The π population of N4 in 1,2,4-oxadiazole from density matrices under an energy cap

1,2,4-Oxadiazole, C₂H₂N₂O, is the planar ring O–N–CH–N–CH, numbered 1 to 5 in that order. The ring atoms lie on a circle in the yz plane, with z pointing from its centre to O1 and numbers increasing from +z towards +y, and outside bonds are radial. It has O1–N2 = 1.37, N2–C3 = 1.31, C3–N4 = 1.37, N4–C5 = 1.29, C5–O1 = 1.34 and C–H = 1.09 Å. Ĥ is the Coulomb Hamiltonian of 6 π electrons (30 more are frozen) in 5 orbitals: π₁² π₂² π₃² of Hartree–Fock (RHF) in cc-pVDZ, and the 2 virtual π combinations closest to the STO-3G space. Its rounded integrals define a finite-basis problem, not the continuum one. Energies are in mEh, with totals counted from E(RHF) = −260.609 Eh. The Fock levels are π₁ −689 (51% on O1), π₂ −472 (39% on N4), π₃ −408 (44% on N2), π₄ 193 (35% on C5) and π₅ 303. Percentages are uncertified weights of orbitals on atoms and, below, of vectors in excitations i → a of the RHF determinant (only the largest are listed).

ψ is the lowest of 50 ¹A′ states (in Cs), and A is the π population of N4, the number of electrons in its atomic orbital. Operators are projected on these states. Atomic orbitals are the valence STO-3G functions, projected on the active orbitals and Löwdin-orthogonalized. Enclose ⟨A⟩ in ψ by semidefinite programs over the 190 elements of the one- and two-electron density matrices, given the electron number N, the spin S and an upper bound U on the energy. Bounds are rounded outwards. Widths are taken from the printed bounds; other table entries, intermediate steps and diagnostics use unrounded values.

The one-electron matrix of A has the rounded eigenvalues 0 (×4), 1. Filling the unrounded ones from either end with 3 pairs gives A₋ = 0 ≤ A ≤ A₊ = 2. Shell by shell, RHF gives 2×0.0786 (π₁) + 2×0.3857 (π₂) + 2×0.1444 (π₃) ≈ 1.22. Every state has ⟨O†O⟩ ≥ 0 for O ~ aa (D), a†a† (Q) and a†a (G), and ⟨O†O + OO†⟩ ≥ 0 for aaa (T1) and a†aa (T2). For O ~ a†a that keep its spin and spatial symmetry, the eigenstate ψ also obeys 10 Brillouin equations ⟨[Ĥ, O]⟩ = 0 (B) and, being the lowest, stability, ⟨[O†, [Ĥ, O]]⟩ ≥ 0 (St). So ⟨A⟩ lies between the extremes of A over all density matrices that pass these tests and have ⟨Ĥ⟩ ≤ U; no gap is needed. With U = −55.74, from full CI, verified dual solutions give these intervals, whose widths are in units of 0.0355, the distance from RHF's 1.2175 to the uncertified true 1.1820:
conditions | largest block | seconds | energy ≥ | ⟨A⟩ | width
D and occupations ≤ 2 | 15 | 0.18 | −1324 | [A₋, A₊] | 56
DQ | 15 | 0.34 | −104 | [0.83, 1.49] | 19
DQG | 25 | 0.66 | −59.5 | [1.08, 1.28] | 5.6
DQG + B | 25 | 0.56 | −59.5 | [1.152, 1.206] | 1.5
DQG + T1 + T2 | 125 | 5.7 | −55.753 | [1.176, 1.188] | 0.34
DQG + T1 + T2 + B | 125 | 5.0 | −55.753 | [1.1804, 1.1836] | 0.090

B removes 73% of the DQG width. It cannot raise the energy bound, since the relaxed set is closed under orbital rotations. T1 and T2 take the distance from that bound to U from 3.76 to 0.013, for which a square-root law predicts a width of 0.2×√(0.013/3.76) ≈ 0.012; it is 0.012. Keeping occupations between 0 and 2, DQG + B gives [1.144, 1.210] without D, [1.11, 1.24] without Q and [1.04, 1.27] without G.

On states of this N and S, with the squares O†O sorted by O's spin, the DQG certificates read, with rounded multipliers, A − 1.08 ⪰ 0.0132(U − Ĥ) + squares, whose mean in ψ includes 28% from singlet G, 25% from singlet Q and 24% from triplet G; and 1.28 − A ⪰ 0.0132(U − Ĥ) + squares, whose mean in ψ includes 37% from singlet Q, 27% from singlet G and 19% from triplet G. DQG's extreme one-electron density matrices (uncertified) differ most in:
element | of A | at the minimum | in ψ | at the maximum
π₂–π₅ | 0.36 | −0.097 | −0.019 | 0.060
π₃–π₅ | 0.22 | −0.032 | 0.010 | 0.048
π₃–π₄ | 0.09 | −0.066 | −0.041 | −0.010
π₂–π₄ | 0.147 | −0.038 | −0.016 | 0.018
The minimum has |⟨[Ĥ, O]⟩| = 100 for the rotation of π₂ into π₅, and a violated doublet T2 condition, led by a†(π₃) a(π₂) a(π₄). The maximum has |⟨[Ĥ, O]⟩| = 100 for the rotation of π₂ into π₅, and a violated doublet T2 condition, led by a†(π₃) a(π₂) a(π₄).

Looser caps give these intervals, beside the extremes over genuine states under the same cap:
cap U | all ¹A′ states (uncertified) | DQG | DQG + B | DQG + B + St
none | – | [A₋, A₊] | [0.10, A₊] | [0.54, 1.67]
0 (RHF) | [0.80, 1.56] | [0.78, 1.58] | [1.04, 1.30] | [1.04, 1.30]
−53.8 (CISD) | [1.11, 1.25] | [1.05, 1.31] | [1.145, 1.212] | [1.145, 1.212]
−55.74 (full CI) | [1.1783, 1.1856] | [1.08, 1.28] | [1.152, 1.206] | [1.152, 1.206]

Under the RHF and CISD caps, DQG + B gives a narrower interval than perfect knowledge of which density matrices belong to states would. With no cap, B and St leave 56% of DQG's interval, and B alone 95%. The RHF value, 1.21752, is first excluded by DQG + B, and DQG + T1 + T2 + B proves that correlation in this space lowers ⟨A⟩ by 0.0339 to 0.0372.